A sum of squares for three coupled anharmonic coordinates

(a) A particle in three dimensions has H = −∇² + V with V = 9x⁴ + 2x²y² + 9y⁴ − y²z² + 2z⁴ − x²/2 + z²/4 (ħ²/2m = 1). E₀ is its lowest energy. Enclose E₀ between a sum of squares and a Gaussian.
(b) As in (a), with V = 9x⁴ + 2x²y² + 9y⁴ − y²z² + 2z⁴ − 2x² + z²/4.
(c) As in (a), with V = 9x⁴ + 2x²y² + 9y⁴ − y²z² + 2z⁴ − 9x² + z²/4.

Bounds are rounded outwards (lower ones down, upper ones up). Gaps and percentages come from the rounded numbers as printed.

(a) For any real vector field W, H = ΣAᵢ†Aᵢ + U with Aᵢ = ∂ᵢ + Wᵢ and U = V + div W − |W|². So E₀ ≥ min U.

W = (3x/2, 3y/2, 3z/2) has div W = 9/2 and |W|² = 9x²/4 + 9y²/4 + 9z²/4, so
  U = 9x⁴ + 2x²y² + 9y⁴ − y²z² + 2z⁴ − 11x²/4 − 9y²/4 − 2z² + 9/2
    = 9(x² + y²/9 − z²/18 − 11/72)² + (80/9)(y² − z²/20 − 7/64)² + (39/20)(z² − 15/26)² + x²z² + 11763/3328
and E₀ ≥ 11763/3328 > 3.53.

W = (2x, 2y, z) has div W = 5 and |W|² = 4x² + 4y² + z², so
  U = 9x⁴ + 2x²y² + 9y⁴ − y²z² + 2z⁴ − 9x²/2 − 4y² − 3z²/4 + 5
    = 9(x² + y²/18 − 1/4)² + (323/36)(y² − 18z²/323 − 135/646)² + (637/323)(z² − 177/728)² + x²y² + 3269/832
and E₀ ≥ 3269/832 > 3.92.

Upper bound. Let ψ² be Gaussian with variances (α, β, δ) and mean 0, so that its kinetic energy is 1/(4α) + 1/(4β) + 1/(4δ). Here ⟨V⟩ = 27α² + 2αβ + 27β² − βδ + 6δ² − α/2 + δ/4. With α = 1/6, β = 1/6 and δ = 1/3, E₀ ≤ (3/2 + 3/2 + 3/4) + (3/4 + 1/18 + 3/4 − 1/18 + 2/3 − 1/12 + 1/12) = 71/12 < 5.92.

So 3.92 ≤ E₀ ≤ 5.92, a gap of 35% of the zero-point energy (5.75). Numerically (uncertified) E₀ ≈ 5.742. On the same scale the lower bounds 3.53 and 3.92 miss it by 38% and 32%, and the upper by 3.1%.

(b) W = (3x/2, 3y/2, 3z/2) has div W = 9/2 and |W|² = 9x²/4 + 9y²/4 + 9z²/4, so
  U = 9x⁴ + 2x²y² + 9y⁴ − y²z² + 2z⁴ − 17x²/4 − 9y²/4 − 2z² + 9/2
    = 9(x² + y²/9 − z²/18 − 17/72)² + (80/9)(y² − z²/20 − 1/10)² + (39/20)(z² − 31/52)² + x²z² + 669/208
and E₀ ≥ 669/208 > 3.21.

W = (2x, 2y, z) has div W = 5 and |W|² = 4x² + 4y² + z², so
  U = 9x⁴ + 2x²y² + 9y⁴ − y²z² + 2z⁴ − 6x² − 4y² − 3z²/4 + 5
    = 9(x² + y²/9 − 1/3)² + (80/9)(y² − 9z²/160 − 3/16)² + (631/320)(z² − 150/631)² + 4513/1262
and E₀ ≥ 4513/1262 > 3.57.

Upper bound. Here ⟨V⟩ = 27α² + 2αβ + 27β² − βδ + 6δ² − 2α + δ/4. With α = 1/6, β = 1/6 and δ = 1/3, E₀ ≤ (3/2 + 3/2 + 3/4) + (3/4 + 1/18 + 3/4 − 1/18 + 2/3 − 1/3 + 1/12) = 17/3 < 5.67.

So 3.57 ≤ E₀ ≤ 5.67, a gap of 38% of the zero-point energy (5.58). Numerically (uncertified) E₀ ≈ 5.470. On the same scale the lower bounds 3.21 and 3.57 miss it by 41% and 34%, and the upper by 3.6%.

(c) W = (3x/2, 3y/2, 3z/2) has div W = 9/2 and |W|² = 9x²/4 + 9y²/4 + 9z²/4, so
  U = 9x⁴ + 2x²y² + 9y⁴ − y²z² + 2z⁴ − 45x²/4 − 9y²/4 − 2z² + 9/2
    = 9(x² + y²/9 − 5/8)² + (80/9)(y² − 9z²/80 − 9/160)² + (151/80)(z² − 169/302)² + y²z² + 3529/9664
and E₀ ≥ 3529/9664 > 0.36.

W = (x, 2y, z) has div W = 4 and |W|² = x² + 4y² + z², so
  U = 9x⁴ + 2x²y² + 9y⁴ − y²z² + 2z⁴ − 10x² − 4y² − 3z²/4 + 4
    = 9(x² + y²/9 − 5/9)² + (80/9)(y² − 9z²/80 − 13/80)² + (151/80)(z² − 43/151)² + y²z² + 126/151
and E₀ ≥ 126/151 > 0.83.

Upper bound. Here ⟨V⟩ = 27α² + 2αβ + 27β² − βδ + 6δ² − 9α + δ/4. With α = 1/4, β = 1/6 and δ = 1/4, E₀ ≤ (1 + 3/2 + 1) + (27/16 + 1/12 + 3/4 − 1/24 + 3/8 − 9/4 + 1/16) = 25/6 < 4.17.

So 0.83 ≤ E₀ ≤ 4.17, a gap of 55% of the zero-point energy (6.10). Numerically (uncertified) E₀ ≈ 3.849. On the same scale the lower bounds 0.36 and 0.83 miss it by 57% and 49%, and the upper by 5.3%.